Choosing N-representability conditions beyond P, Q and G: 8 electrons in 9 orbitals of the cation [CH2+]N=S

The cation CH₂NS⁺ (SMILES [CH2+]N=S). It lies in the yz plane. Bond lengths in Å: C–N 1.24; N–S 1.48. We keep 8 electrons in 9 localized RHF/6-31G* orbitals, and freeze the other 22. Filled in the mean field: 1 = σ(C–N), 2 = s(S), 3 = πy(N–S), 4 = px(S). Empty: 5 = πy*(N–S), 6 = σ*(C–N), 7 = outer dxy(S), 8 = outer hybrid(S), 9 = outer dx²−y²(S). Outer orbitals lie beyond the valence shells.

H = Σ h_pq E_pq + ½ Σ (pq|rs)(E_pq E_rs − δ_qr E_ps), where E_pq = a_p†a_q + b_p†b_q, and a and b annihilate up and down electrons. Our bounds are for this finite model, defined by these rounded integrals, with h_pq = h_qp, (pq|rs) = (qp|rs) = (rs|pq) and all others zero. Repulsion integrals under 10 were replaced by their mean field. All energies are in millihartree.
h11 = −4152, h22 = −3560, h33 = −3566, h44 = −3199, h55 = −3219, h66 = −2463, h77 = −2491, h88 = −2113, h99 = −2474, h12 = 5, h16 = 353, h19 = −30, h26 = −9, h29 = −68, h35 = −171, h48 = 314, h69 = −3
(11|11) = 849, (11|22) = 222, (11|33) = 468, (11|44) = 264, (11|55) = 414, (11|66) = 742, (11|77) = 254, (11|88) = 239, (11|99) = 265, (22|22) = 572, (22|33) = 347, (22|44) = 468, (22|55) = 403, (22|66) = 210, (22|77) = 542, (22|88) = 408, (22|99) = 524, (33|33) = 500, (33|44) = 359, (33|55) = 451, (33|66) = 426, (33|77) = 399, (33|88) = 300, (33|99) = 400, (44|44) = 465, (44|55) = 376, (44|66) = 251, (44|77) = 503, (44|88) = 378, (44|99) = 492, (55|55) = 447, (55|66) = 382, (55|77) = 434, (55|88) = 321, (55|99) = 427, (66|66) = 719, (66|77) = 239, (66|88) = 224, (66|99) = 249, (77|77) = 615, (77|88) = 403, (77|99) = 560, (88|88) = 347, (88|99) = 396, (99|99) = 576
(13|13) = 39, (15|15) = 30, (16|16) = 155, (23|23) = 29, (24|24) = 94, (25|25) = 66, (27|27) = 56, (28|28) = 42, (29|29) = 53, (34|34) = 12, (35|35) = 136, (36|36) = 16, (37|37) = 34, (39|39) = 38, (45|45) = 16, (47|47) = 80, (48|48) = 57, (49|49) = 76, (56|56) = 20, (57|57) = 51, (59|59) = 45, (78|78) = 25, (79|79) = 18, (89|89) = 33
(11|16) = −75, (11|19) = 19, (11|26) = 12, (11|35) = 179, (22|16) = −27, (22|26) = −16, (22|29) = 19, (22|35) = −94, (22|48) = −115, (33|16) = −93, (33|35) = 85, (33|48) = −27, (44|16) = −28, (44|29) = 47, (44|35) = −53, (44|48) = −80, (55|16) = −82, (55|29) = −13, (55|35) = 36, (55|48) = −49, (66|16) = −27, (66|19) = 15, (66|26) = 13, (66|35) = 155, (77|16) = −34, (77|26) = −13, (77|29) = 19, (77|35) = −93, (77|48) = −106, (88|16) = −27, (88|29) = 32, (88|35) = −38, (88|48) = −62, (99|16) = −37, (99|26) = −12, (99|29) = 24, (99|35) = −79, (99|48) = −102
(13|15) = 33, (13|36) = −20, (13|39) = −11, (13|56) = −25, (15|36) = −19, (15|39) = −11, (15|56) = −22, (16|35) = −58, (23|25) = −43, (23|39) = −26, (23|47) = 42, (23|59) = 31, (23|78) = −19, (24|28) = −49, (24|37) = 45, (24|49) = 72, (24|57) = −59, (24|89) = −46, (25|39) = 38, (25|47) = −61, (25|59) = −44, (25|78) = 31, (27|34) = 22, (27|45) = −28, (27|58) = 12, (28|37) = −20, (28|49) = −38, (28|57) = 30, (28|89) = 30, (29|35) = 11, (29|48) = −21, (34|45) = −12, (35|48) = 31, (36|56) = 16, (37|49) = 28, (37|57) = −39, (37|89) = −17, (39|47) = −29, (39|59) = −34, (39|78) = 10, (47|59) = 31, (47|78) = −36, (49|57) = −34, (49|89) = −43, (57|89) = 22, (59|78) = −14

How cheaply can we bound the energy E of the lowest singlet to within 1.5? The variational 2-RDM (two-electron reduced density matrix) lower bound, or bootstrap, is a semidefinite program. Its unknowns are the one- and two-body moments (expectation values), and it minimizes ⟨H⟩ under conditions that the true state meets. The moments that it finds, the minimizer, need not be those of any state. They can be taken real, and averaged over spin rotations and the changes of orbitals' signs that leave H unchanged. We start with the sum rules ⟨N⟩ = 8, ⟨E_pq N⟩ = 8⟨E_pq⟩ and ⟨S²⟩ = 0, and with ⟨O†O⟩ ≥ 0 for every O that removes two electrons (the P condition), adds two (Q) or moves one (G). At each step we try further conditions, going on to larger ones, up to a limit, if none gains much. We shortlist them by their results, and from that list keep the cheapest that meets the target, or else the cheapest that gains at least two thirds as much as the best.

For orbital 1, say, α1 = a1†a1, β1 = b1†b1, α1′ = 1 − α1, n1 = E11, m1 = 2 − n1, S1 is its spin, and z1, s1 and d1 project on zero, single and double occupation. A configuration lists the number of electrons in each orbital. The upper bound comes from a truncated configuration-interaction (CI) trial state, here multireference CISD (up to two electrons moved from 222200000 or 220220000), at −18475.39. Its main configurations, with their weights rounded down, are 222200000 94.2%, 220220000 3.5%, 212110100 0.38%, 022202000 0.23%, 121211000 0.18%, 211210001 0.18%. We build several such states with the help of full CI, which is affordable here, and pick one with a small error. Full CI also guides the search, by showing how much is left to gain. Numbers are computed in floating point unless they are called proved. Proved bounds are rounded outwards. Unproved energies and gains can be off by 1 in their last digit, as we round them so that they add up. Working uses the printed numbers, an expectation value given without working uses the unrounded moments, and a 0 may be a small number rounded.

Step 1. P, Q and G give −18489.59, which leaves a gap of 14.20. We show a few of the moments, rounded, in units of 10⁻⁴. We mostly pick ones that differ a lot from the trial state's, or that a test below depends on.
moment | meaning | trial state | minimizer
d6 | σ*(C–N) doubly occupied | 25 | 34
z1 | σ(C–N) empty | 25 | 38
m1m4 | holes in σ(C–N) times holes in px(S) | 0 | 158
m4n6 | holes in px(S) times electrons in σ*(C–N) | 0 | 144
S1·S3 | spin correlation of σ(C–N) and πy(N–S) | −11 | −26
S5·S6 | spin correlation of πy*(N–S) and σ*(C–N) | −11 | −36
E72E54 | electrons from s(S) to outer dxy(S) and from px(S) to πy*(N–S) | 67 | 357
Against the trial state, the minimizer changes the terms of H that move no electrons by +16.5. Among the others, it saves most on moving two electrons from s(S) and px(S) to πy*(N–S) and outer dxy(S) (−4.3), then two electrons from πy(N–S) and px(S) to outer dxy(S) and outer dx²−y²(S) (−2.4), then two electrons from s(S) and πy(N–S) to πy*(N–S) and outer dx²−y²(S) (−2.2).
With K = n5 + n6 + n7 + n8 + n9 electrons excited, ⟨K(K − 1)⟩/⟨K⟩ would be 1 for double excitations alone. It is 1.02 in the trial state and 1.88 in the minimizer, whose excitations come in larger bunches.

Erdahl's T1 condition is ⟨O†O + OO†⟩ ≥ 0 for any sum O of products of three annihilators. The three-body terms cancel. T2 is like T1, but for products of a creator followed by two annihilators. The negative eigenvalues of the whole T1 matrix, over spin orbitals, add up to −2671 in those units, with most weight on products of the orbitals 346 (5%), 136 (4%), 257 (4%) and 157 (4%). Those of T2 add up to −13257, led by 2†35 (2%), 2†34 (2%), 3†27 (2%) and 3†25 (1%).

To find the numbered tests, we scan thousands of simple inequalities at the minimizer, and pick a few that it breaks, favouring short ones with a large estimated gain.

(1) W = S5·S6 − S3·S6 vanishes unless σ*(C–N) has an unpaired electron. If only orbital 5 has one too, W ≥ −¾, and if only 3 has, W ≥ −¼. If both have, W is 0 in the quartet and ±½√3 in the doublets. So, rounding down, W ≥ −⅞ s6.
⟨⅞ s6 + S5·S6 − S3·S6⟩ = ⅞(20) + (−36) − 13 = −31.5, which is impossible. The trial state gives 1.1.

(2) X = α1′ + α3′ − β1′ takes integer values, so X(X − 1) ≥ 0.
⟨½X(X − 1)⟩ = ⟨β1′ − α1′β1′ + α1′α3′ − β1′α3′⟩ = 46 − 38 + 7 − 24 = −9, which is impossible. The trial state gives 2.6.

Braces limit O to some orbitals. Three sets in braces give the orbitals for each of O's three factors. Doublet or quartet limits O to that spin. We can ask that a few orbitals have a positive reduced density matrix, with only the electron numbers and spins that the other orbitals can complete. Its higher moments are new unknowns, shared with any other condition on those orbitals.
A condition's cost is its number of Lagrange multipliers: one for an equation or inequality, and r(r + 1)/2 for each spin block with r rows, which makes 10044 for P, Q and G. Its least eigenvalue is that of its matrix at the current minimizer, in the moments' units, with a row for each distinct product of operators. Its gain is the rise in the bound when we add it and solve again. A density matrix has a row for each allowed state. Higher moments are chosen to make the least eigenvalue as large as possible, even where kept conditions share them.
To search for good orbitals for a type of condition, we estimate the gains of many choices, solve with up to three of the most promising, and list the best. Other candidates may just take the orbitals of a numbered test. In all we solve with 12 conditions, and list 8.
condition | cost | least eigenvalue | gain
(1) alone | 1 | – | 0.28
(2) for every choice of orbitals | 72 | – | 0.36
density matrix of {3,5,6} | 105 | −1.3 | 0.30
density matrices of {1,3,6}, {1,5,6}, {3,5,6} and {4,5,6} | 420 | −1.3 | 1.66
T1 on {1,5}{1,6}{2,3,5,6,9} | 490 | −22 | 1.45
quartet T2 on {1,3,4,5,6} | 1275 | −19 | 1.47
T2 on {2,7,8}†{4,5}{2,3,7,8} | 1476 | −16 | 0.64
quartet T1 on {1,2,3,5,6,7,8,9} | 1596 | −21 | 2.58
We keep quartet T1 on {1,2,3,5,6,7,8,9}, and the gap falls to 11.62.

Step 2.
moment | meaning | trial state | minimizer
m1m4 | holes in σ(C–N) times holes in px(S) | 0 | 137
m1n8 | holes in σ(C–N) times electrons in outer hybrid(S) | 0 | 43
m2m4 | holes in s(S) times holes in px(S) | 49 | 201
S3·S6 | spin correlation of πy(N–S) and σ*(C–N) | 4 | 17
E72E54 | electrons from s(S) to outer dxy(S) and from px(S) to πy*(N–S) | 67 | 323
⟨K(K − 1)⟩/⟨K⟩ is 1.95, against 1.02 in the trial state.

The negative eigenvalues of T1 add up to −1760, led by 136 (3%), 346 (3%), 459 (3%) and 159 (3%). Those of T2 add up to −10252, led by 2†35 (1%), 2†34 (1%), 5†28 (1%) and 3†35 (1%).

(3) X = α6 + β8 − α1′ takes integer values, so X(X − 1) ≥ 0.
⟨½X(X − 1)⟩ = ⟨α1′ − α1′α6 − α1′β8 + α6β8⟩ = 42 − 42 − 11 + 6 = −5, which is impossible. The trial state gives 3.7.

(4) An orbital that is empty or doubly occupied acts as a spin ½ (Anderson's pseudospin), which adding a pair flips. W = ¼[(n2 − 1)(n4 − 1) + (E24² + E42²)] is a product of the pseudospins of s(S) and px(S). It is ¼ or −¾ if neither is singly occupied, and otherwise 0. So W ≤ ¼(1 − s4).
⟨¼(1 − s4) − W⟩ = ⟨¼ m2 + ½ z4 − ¼ m2m4 − ½ E42²⟩ = ¼(195) + ½(56) − ¼(201) − ½(83) = −15, which is impossible. The trial state gives 10. Mixing in 15/25 ≈ 60% of the trial state would repair it, so alone it can close at most that much of the gap.

(5) The spin of πy(N–S) can couple to σ*(C–N) only while that holds one electron, and S3·S6 is −¾ in a singlet and ¼ in a triplet. So S3·S6 ≤ ¼ s6.
⟨¼ s6 − S3·S6⟩ = ¼(20) − 17 = −12, which is impossible. The trial state gives 0.2.

T2′ extends T2 by letting each of its two squares add its own single annihilators, on any of the same orbitals, to O.
We solve with 28 conditions, and list 12. From a long list like this one we also drop some at random, but never the best of all.
condition | cost | least eigenvalue | gain
(4) alone | 1 | – | 0.06
density matrix of {2,4} | 15 | −7.4 | 0.06
density matrix of {3,6} | 15 | −5.9 | 0.10
(5) for every choice of orbitals | 72 | – | 0.36
density matrix of {1,6,8} | 105 | −0.57 | 0.11
(3) for every choice of orbitals | 252 | – | 0.14
density matrices of {1,3,6}, {1,5,6}, {3,5,6} and {4,5,6} | 420 | −1.5 | 0.80
T1 on {2,3,4,5,7,9} | 2695 | −26 | 1.55
T1 on {2,3,4,8,9}{2,4,5,7,8,9}{3,4,5,7,8,9} | 6735 | −32 | 3.26
T1 on {2,3,4,5,7,8,9} | 6958 | −32 | 3.37
T2′ on {1,3,5,6,9} | 10455 | −40 | 1.66
T2′ on {2,4,7,9}†{2,3,4,5}{2,3,4,7,9} | 10912 | −42 | 2.08
We keep T1 on {2,3,4,8,9}{2,4,5,7,8,9}{3,4,5,7,8,9}, and the gap falls to 8.36.

Step 3.
moment | meaning | trial state | minimizer
d6 | σ*(C–N) doubly occupied | 25 | 34
m1m4 | holes in σ(C–N) times holes in px(S) | 0 | 134
m4n6 | holes in px(S) times electrons in σ*(C–N) | 0 | 147
S3·S6 | spin correlation of πy(N–S) and σ*(C–N) | 4 | 20
E61² | a pair from σ(C–N) to σ*(C–N) | −977 | −1120
⟨K(K − 1)⟩/⟨K⟩ is 1.78, against 1.02 in the trial state.

The negative eigenvalues of T1 add up to −763, led by 346 (10%), 136 (7%), 236 (5%) and 356 (5%). Those of T2 add up to −5963, led by 5†16 (2%), 1†15 (2%), 5†36 (2%) and 1†34 (1%).

(6) W = S5·S6 − 3 S3·S6 vanishes unless σ*(C–N) has an unpaired electron. If only orbital 5 has one too, W ≥ −¾, and if only 3 has, W ≥ −¾. If both have, W is −½ in the quartet and ½ ± ½√13 in the doublets. So, rounding down, W ≥ −(11/8) s6.
⟨(11/8) s6 + S5·S6 − 3 S3·S6⟩ = (11/8)(28) + (−24) − 3(20) = −45.5, which is impossible. The trial state gives 1.6.

(7) This tests the amplitude for moving a pair from σ(C–N) to πy(N–S) with the T2 operators u = b3†a1b6, v = a3†a1a6, w = b1†a3b6 and x = b1†b3a6, writing (u,v) for ⟨u†v + vu†⟩.
(u,u) = ⟨α1β3′β6 + α1′β3β6′⟩ = ⟨α1′ − α1′β3′ − α1′β6 + β3′β6⟩ = 44 − 26 − 37 + 19 = 0
(v,v) = ⟨α1α3′α6 + α1′α3α6′⟩ = ⟨α1′ − α1′α3′ − α1′α6 + α3′α6⟩ = 44 − 15 − 43 + 19 = 5
(w,w) = ⟨β1′α3β6 + β1α3′β6′⟩ = ⟨α3′ − β1′α3′ + β1′β6 − α3′β6⟩ = 413 − 26 + 43 − 32 = 398
(x,x) = ⟨β1′β3α6 + β1β3′α6′⟩ = ⟨β3′ − β1′β3′ + β1′α6 − β3′α6⟩ = 413 − 15 + 37 − 32 = 403
(u,v) = ⟨a3†b6†b3a6⟩ = −13
(u,w) = ⟨−a3†b3†b1a1⟩ = −35
(u,x) = 0
(v,w) = 0
(v,x) = ⟨a3†b3†b1a1⟩ = 35
(w,x) = ⟨−a3†b6†b3a6⟩ = 13
For O = 11u + 9v + w − x, (O,O) = 121(0) + 81(5) + 398 + 403 + 198(−13) + 22(−35) − 22(0) + 18(0) − 18(35) − 2(13) = −2794, which is impossible. The trial state gives 269.

We solve with 16 conditions, and list 12.
condition | cost | least eigenvalue | gain
(6) alone | 1 | – | 0.14
density matrix of {1,3,6} | 105 | −1.6 | 0.86
(6) for every choice of orbitals | 504 | – | 0.31
density matrix of {1,3,5,6} | 945 | −0.47 | 1.56
T1 on {1,6,9}{1,2,3,5,8}{2,3,4,5,6,8,9} | 8175 | −22 | 1.05
T2 on {1,3,5,6,7} | 9150 | −24 | 1.08
quartet T2 on {1,3,4,5,6,7,8,9}†{1,3,5,7}{2,3,4,5,6,7,9} | 15576 | −20 | 1.41
T1 on {1,3,4,5,6,7,8,9} | 15792 | −21 | 1.02
T2′ on {1,2,3,4,5,6,7}†{1,3,5}{1,6,7,9} | 18756 | −32 | 1.55
all of T1 | 32490 | −22 | 1.82
quartet T2 | 52650 | −22 | 2.91
T2 on {1,2,3,4,5,6,7,9}†{1,2,3,5,7}{3,5,6,7,9} | 65584 | −27 | 2.40
We keep quartet T2, and the gap falls to 5.45.

Step 4. The unit is now 10⁻⁵.
moment | meaning | trial state | minimizer
m4 | holes in px(S) | 1594 | 2405
m1n5 | holes in σ(C–N) times electrons in πy*(N–S) | 288 | 894
m1n6 | holes in σ(C–N) times electrons in σ*(C–N) | 1165 | 1368
m4n5 | holes in px(S) times electrons in πy*(N–S) | 872 | 2625
E61E53 | electrons from σ(C–N) to σ*(C–N) and from πy(N–S) to πy*(N–S) | 6887 | 8245
Against the trial state, the minimizer changes the terms of H that move no electrons by +8.0. Among the others, it saves most on moving two electrons from σ(C–N) and πy(N–S) to πy*(N–S) and σ*(C–N) (−1.8), then two electrons from s(S) and px(S) to πy*(N–S) and outer dxy(S) (−1.6), then a pair from s(S) to outer dxy(S) (−1.1).
⟨K(K − 1)⟩/⟨K⟩ is 1.56, against 1.02 in the trial state.

The negative eigenvalues of T2 add up to −7848, led by 3†35 (5%), 5†37 (3%), 5†35 (3%) and 6†16 (2%).

(8) X = β5 + α6 + β6 − α1′ − β1′ takes integer values, so X(X − 1) ≥ 0.
⟨½X(X − 1)⟩ = ⟨α1′ + β1′ + α1′β1′ − α1′β5 − β1′β5 − α1′α6 − β1′α6 − α1′β6 − β1′β6 + β5α6 + β5β6 + α6β6⟩ = 424 + 424 + 283 − 247 − 201 − 376 − 308 − 308 − 376 + 235 + 154 + 272 = −24, which is impossible. The trial state gives 17.5. So alone it can close at most 24/41.5 ≈ 58% of the gap.

condition | cost | least eigenvalue | gain
(8) alone | 1 | – | 0.06
density matrix of {1,5,6} | 105 | −4.4 | 0.29
T2 on {1,2,3,4,5,6,7,9}†{1,2,3,5,7}{3,5,6,7,9} | 65584 | −87 | 0.41
T2 on {2,3,4,5,7,8,9} | 69874 | −201 | 1.58
We keep T2 on {2,3,4,5,7,8,9}, and the gap falls to 3.87.

Step 5.
moment | meaning | trial state | minimizer
m4 | holes in px(S) | 1594 | 2244
m1n6 | holes in σ(C–N) times electrons in σ*(C–N) | 1165 | 1346
m4n5 | holes in px(S) times electrons in πy*(N–S) | 872 | 2010
n6n7 | electrons in σ*(C–N) times electrons in outer dxy(S) | 0 | 469
E61E53 | electrons from σ(C–N) to σ*(C–N) and from πy(N–S) to πy*(N–S) | 6887 | 7923
⟨K(K − 1)⟩/⟨K⟩ is 1.39, against 1.02 in the trial state.

The negative eigenvalues of T2 add up to −5540, led by 3†35 (6%), 6†16 (4%), 5†35 (3%) and 3†15 (3%).

(9) X = α1′ + β1′ + β7 − α6 − β6 takes integer values, so X(X − 1) ≥ 0.
⟨½X(X − 1)⟩ = ⟨α6 + β6 + α1′β1′ − α1′α6 − β1′α6 − α1′β6 − β1′β6 + α1′β7 + β1′β7 + α6β6 − α6β7 − β6β7⟩ = 391 + 391 + 286 − 367 − 307 − 307 − 367 + 102 + 114 + 267 − 118 − 116 = −31, which is impossible. The trial state gives 17.7.

condition | cost | least eigenvalue | gain
density matrix of {1,6,7} | 105 | −0.98 | 0.02
(9) for every choice of orbitals | 252 | – | 0.03
T2 on {1,2,3,5,6,7,9}†{1,6,9}{1,2,5,6,7} | 20223 | −108 | 0.40
T2 on {1,2,3,4,5,6,7,9}†{1,2,3,5,7}{3,5,6,7,9} | 65584 | −75 | 0.39
We keep T2 on {1,2,3,5,6,7,9}†{1,6,9}{1,2,5,6,7}, and the gap falls to 3.47.

Step 6. The unit is now 10⁻⁴.
moment | meaning | trial state | minimizer
m4 | holes in px(S) | 159 | 219
m1n6 | holes in σ(C–N) times electrons in σ*(C–N) | 116 | 132
m4n6 | holes in px(S) times electrons in σ*(C–N) | 0 | 82
E52E74 | electrons from s(S) to πy*(N–S) and from px(S) to outer dxy(S) | 1007 | 1085
E61E53 | electrons from σ(C–N) to σ*(C–N) and from πy(N–S) to πy*(N–S) | 689 | 779
⟨K(K − 1)⟩/⟨K⟩ is 1.37, against 1.02 in the trial state.

The negative eigenvalues of T1 add up to −48, led by 146 (21%), 136 (9%), 359 (8%) and 357 (6%). Those of T2 add up to −396, led by 3†35 (8%), 6†16 (6%), 5†36 (5%) and 3†15 (4%).

(10) X = α1′ + β1′ + β4′ − α6 − β6 takes integer values, so X(X − 1) ≥ 0.
⟨½X(X − 1)⟩ = ⟨α6 + β6 + α1′β1′ + α1′β4′ + β1′β4′ − α1′α6 − β1′α6 − α1′β6 − β1′β6 − β4′α6 − β4′β6 + α6β6⟩ = 40 + 40 + 28 + 18 + 15 − 36 − 30 − 30 − 36 − 20 − 21 + 27 = −5, which is impossible. The trial state gives 1.8. So alone it can close at most 5/6.8 ≈ 74% of the gap.

condition | cost | least eigenvalue | gain
(10) alone | 1 | – | 0.02
(10) for every choice of orbitals | 252 | – | 0.02
density matrices of {1,3,5,6} and {1,3,6,9} | 1890 | −0.18 | 0.21
T2 on {1,2,3,4,5,6,8}†{1,6}{1,2,3,5,6,8,9} | 17199 | −10 | 0.12
all of T1 | 32490 | −3.0 | 0.17
T2 on {1,2,3,4,5,6,7,9}†{1,2,3,5,7}{3,5,6,7,9} | 65584 | −2.8 | 0.06
The last addition has cut the gain of T2 on {1,2,3,4,5,6,7,9}†{1,2,3,5,7}{3,5,6,7,9} from 0.39 to 0.06. We keep the density matrices of {1,3,5,6} and {1,3,6,9}, and the gap falls to 3.26.

In one more step we solve with 2 conditions, but the one that we would keep narrows the gap by only 3%. We stop without it.

These six additions cost 152968, and fall short of the target. Leaving out each addition in turn would lose 0.02, 0.07, 0.12, 1.42, 0.18 and 0.21. For comparison, P, Q and G would leave 6.54 with all of T1 at a cost of 32490, or 0.95 with all of T2′ at a cost of 332028.

For the conditions that we kept, the Lagrange multipliers write H as a constant plus terms with nonnegative expectation values (a sum-of-squares certificate, too long to print). Rounding them and the trial state, checking in exact arithmetic and rounding the result outwards proves −18478.66 ≤ E ≤ −18475.38.
Evaluating the certificate in the trial state shows where the remaining gap is, rounded so as to add up: 0.16 in P, 0.09 in Q, 0.68 in G, 0.01 in quartet T1 on {1,2,3,5,6,7,8,9}, 0.13 in T1 on {2,3,4,8,9}{2,4,5,7,8,9}{3,4,5,7,8,9}, 0.28 in quartet T2, 1.50 in T2 on {2,3,4,5,7,8,9}, 0.19 in T2 on {1,2,3,5,6,7,9}†{1,6,9}{1,2,5,6,7} and 0.22 in the density matrices of {1,3,5,6} and {1,3,6,9}. Full CI gives −18476.14, so 0.75 of the gap is the trial state's own error.